Quantum Max Cut on a graph with 13 vertices and 24 edges

On 13 qubits, hᵢⱼ = (1 − SWAPᵢⱼ)/2 projects on a singlet. Bound the top eigenvalue λ of Σ hᵢⱼ over the 24 edges 1–2, 1–6, 1–11, 2–3, 2–13, 3–4, 3–7, 3–10, 4–5, 4–8, 5–6, 5–9, 6–7, 6–10, 7–8, 7–13, 8–9, 8–12, 9–10, 9–12, 10–11, 11–12, 11–13, 12–13.

Bounds are rounded outwards (lower ones down, upper ones up). Percentages come from the printed bounds, and the share of λ that the matching achieves is rounded down.

Any state's score bounds λ from below. A maximum cut, {1,3,5,8,10,12,13} | {2,4,6,7,9,11}, misses 3–10, 6–7, 8–12, 12–13, and scores 20/2 as a product state. Singlets on the matching 2–13, 3–10, 4–8, 5–9, 6–7, 11–12 leave 1/4 on the other edges, and score 6 + 18/4 = 10.5.

From above, a star of d edges has Σh ≤ (d+1)/2, so the positive parts of 2⟨h⟩ − 1 form a fractional matching. Its dual, yᵢ + yⱼ ≥ 1 with y = 1/2 on every vertex, gives λ ≤ (24 + 6.5)/2 = 15.25.

Squares of Hermitian operators are nonnegative, and expand by h² = h and {hᵢⱼ, hᵢₖ} = (hᵢⱼ + hᵢₖ − hⱼₖ)/2. Images are under the 4 symmetries generated by (1 2)(3 6)(4 5)(7 10)(8 9)(11 13) and (1 4)(2 5)(3 6)(7 10)(8 11)(9 13).
  (2 − (h₁,₂ + h₁,₆ + h₁,₁₁))² = 4 − 2(h₁,₂ + h₁,₆ + h₁,₁₁) − 0.5(h₂,₆ + h₂,₁₁ + h₆,₁₁), weight 57, 4 images
  (5 − 2(h₁,₆ + h₅,₆ + h₆,₇ + h₆,₁₀))² = 25 − 10(h₁,₆ + h₅,₆ + h₆,₇ + h₆,₁₀) − 2(h₁,₅ + h₁,₇ + h₁,₁₀ + h₅,₇ + h₅,₁₀ + h₇,₁₀), weight 11, 2 images
  (9 − 3(h₃,₇ + h₆,₇) − 4(h₇,₈ + h₇,₁₃))² = 81 − 28.5(h₃,₇ + h₆,₇) − 36(h₇,₈ + h₇,₁₃) − 4.5h₃,₆ − 6(h₃,₈ + h₃,₁₃ + h₆,₈ + h₆,₁₃) − 8h₈,₁₃, weight 4, 2 images
  (5 − 3h₁,₁₁ − 2(h₁₀,₁₁ + h₁₁,₁₂) − h₁₁,₁₃)² = 25 − 13.5h₁,₁₁ − 10(h₁₀,₁₁ + h₁₁,₁₂) − 5.5h₁₁,₁₃ − 3(h₁,₁₀ + h₁,₁₂) − 1.5h₁,₁₃ − 2h₁₀,₁₂ − (h₁₀,₁₃ + h₁₂,₁₃), weight 8, 4 images
  (3 − 2(h₈,₉ + h₈,₁₂ + h₉,₁₂))² = 9 − 6(h₈,₉ + h₈,₁₂ + h₉,₁₂), weight 23, 2 images
The weighted sum is ≥ 0, with constant 4×57×4 + 2×11×25 + 2×4×81 + 4×8×25 + 2×23×9 = 3324. Dropping non-edges, each coefficient of −h should reach 224:
  1–2, 4–5: 2×57×2 = 228
  1–6, 2–3, 3–4, 5–6: 57×2 + 11×10 = 224
  1–11, 2–13, 4–8, 5–9: 57×2 + 8×13.5 = 222, short by 2 each
  3–7, 6–10: 11×10 + 4×28.5 = 224
  3–10, 6–7: 11×10 + 4×28.5 = 224
  7–8, 7–13, 9–10, 10–11: 4×36 + 8×10 = 224
  8–9, 11–13: 2×8×5.5 + 23×6 = 226
  8–12, 9–12, 11–12, 12–13: 8×10 + 8×1 + 23×6 = 226
Since h ≤ 1, λ ≤ (3324 + 8)/224 = 14.875.

Diagonalization certifies 13.2711 ≤ λ ≤ 13.2712. Measured from the lower end, the stars are 15% off and these squares 12%. At level k of a hierarchy, a semidefinite program finds the best sum of squares of degree-k polynomials in Paulis or swaps:
  Pauli level 1 (26 moments): λ ≤ 19.6077, 48% off
  swap level 1 (603 moments, 0.2 s): λ ≤ 13.8273, 4.2% off
  Pauli level 2 (603 moments, 0.4 s): λ ≤ 13.5552, 2.1% off

Uncertified ⟨h⟩ at swap level 1 (in brackets, the top eigenstate), for one edge of each symmetry class: 0.60 (0.42) on 1–2, 0.60 (0.59) on 1–6, 0.68 (0.76) on 1–11, 0.61 (0.68) on 3–7, 0.47 (0.40) on 3–10, 0.61 (0.57) on 7–8, 0.38 (0.40) on 8–9, 0.53 (0.45) on 8–12. The relaxation puts 24.344 on the 78 pairs within {1…13}, where a total spin ≥ 1/2 allows (13 − 1)(13 + 3)/8 = 24. That constraint alone gives 13.6891, closing 25% of the gap.

Total spin 13/2 scores 0. For each lower total spin S, the top eigenvalue, and its bound from swap level 1 with ⟨hS²⟩ = S(S+1)⟨h⟩ imposed:
  S = 11/2, irrep [12,1], dimension 13 − 1 = 12: x/2 ≈ 3.430, where x³ − 15x² + 71x − 104 = 0; bound 3.527
  S = 9/2, irrep [11,2], dimension 78 − 13 = 65: 6.460; bound 6.800
  S = 7/2, irrep [10,3], dimension 286 − 78 = 208: 8.819; bound 9.447
  S = 5/2, irrep [9,4], dimension 715 − 286 = 429: 10.855; bound 11.444
  S = 3/2, irrep [8,5], dimension 1287 − 715 = 572: 12.244; bound 12.853
  S = 1/2, irrep [7,6], dimension 1716 − 1287 = 429: 13.271; bound 13.689
Only S = 1/2 has a bound reaching λ.

By the printed squares alone, the matching achieves 10.5/14.875 ≥ 70.5% of λ. With an integral matching the star formula would read (24 + 6)/2 = 15, and the squares prove that too.